Four-photon Rabi model with a Kerr term: can a converged truncation be trusted?

A doublet (σz = ±1, σ₊ = σ₋† = |↑⟩⟨↓|) couples to an untruncated oscillator a. In units of a's quantum,
H = a†a + 2.5σz + 0.004a†²a² + 0.004(a⁴ + a†⁴)(σ₊ + σ₋).
Among the states that H connects to |2,↓⟩ (two quanta), the lowest level seems to settle when a few are kept. Is that plateau the sector's ground energy?

Bounds are rounded outwards (lower ones down, upper ones up).

a⁴σ₊ annihilates |2,↓⟩, and a†⁴σ₊ and a†⁴σ₋ alternately generate |2,↓⟩, |6,↑⟩, |10,↓⟩, |14,↑⟩, |18,↓⟩, …. In this chain d(n) = ⟨n|H|n⟩ and β(n) = ⟨n−1|H|n⟩², counting sites from 0.
|8j+2,↓⟩: d(2j) = (8j+2) − 2.5 + 0.004(8j+2)(8j+1) = 0.256j² + 8.096j − 0.492, β(2j) = 0.000016(8j+2)(8j+1)(8j)(8j−1).
|8j+6,↑⟩: d(2j+1) = (8j+6) + 2.5 + 0.004(8j+6)(8j+5) = 0.256j² + 8.352j + 8.62, β(2j+1) = 0.000016(8j+6)(8j+5)(8j+4)(8j+3).
Thus d = −0.492, 8.62, 7.86, 17.228, 16.724, 26.348, 26.1, 35.98, … and β = 0, 0.00576, 0.08064, 0.384384, 1.17504, 2.80896, 5.7408, 10.52352, ….

Cut after sites 1, 2, 3, 4, 6 and 8, the chain gives the upper bounds −0.49263208, −0.49263275, −0.49263276, −0.49263276, −0.49263276 and −0.49263276.

Further along, a flat wave of alternating sign has about this energy:
n | (d(n) + d(n+1))/2 | β(n+1) | β(n+2) | mean d minus both √β
2 | 12.544 | 0.384384 | 1.17504 | 10.8
4 | 21.536 | 2.80896 | 5.7408 | 17.5
10 | 51.584 | 62.66304 | 88.4352 | 34.3
20 | 111.904 | 815.44512 | 981.19296 | 52.0
40 | 270.944 | 11715.03168 | 12896.78208 | 49.1
100 | 1055.264 | 428338.83456 | 445534.89024 | −267
200 | 3386.464 | 6702278.94336 | 6836572.41984 | −1817
400 | 11888.864 | 106042131.00096 | 107103539.63904 | −8758

Far out, d grows as 0.256j² and √β as 0.256j². Put the amplitudes 1, −1, … on the 4 sites from n = 2j, which have three links between them. The energy is (Σd − 2Σ√β)/4:
j | Σd | Σ√β ≥ | energy ≤
10 | 474.816 | 94.09 | 71.7
50 | 4289.216 | 2002.57 | 71.1
100 | 13665.216 | 7844.17 | −505.7
200 | 47777.216 | 31047.37 | −3579.3
1000 | 1057953.216 | 769632.97 | −120328.1
Its leading term is (0.256 − 6·0.256/4)j² ≈ −0.128j², which tends to −∞. So H has no lower bound in this sector, and −0.49263276 is not a ground-state energy.

Longer cuts give −0.49263276 after site 42, −0.99 after site 70 and −580 after site 140.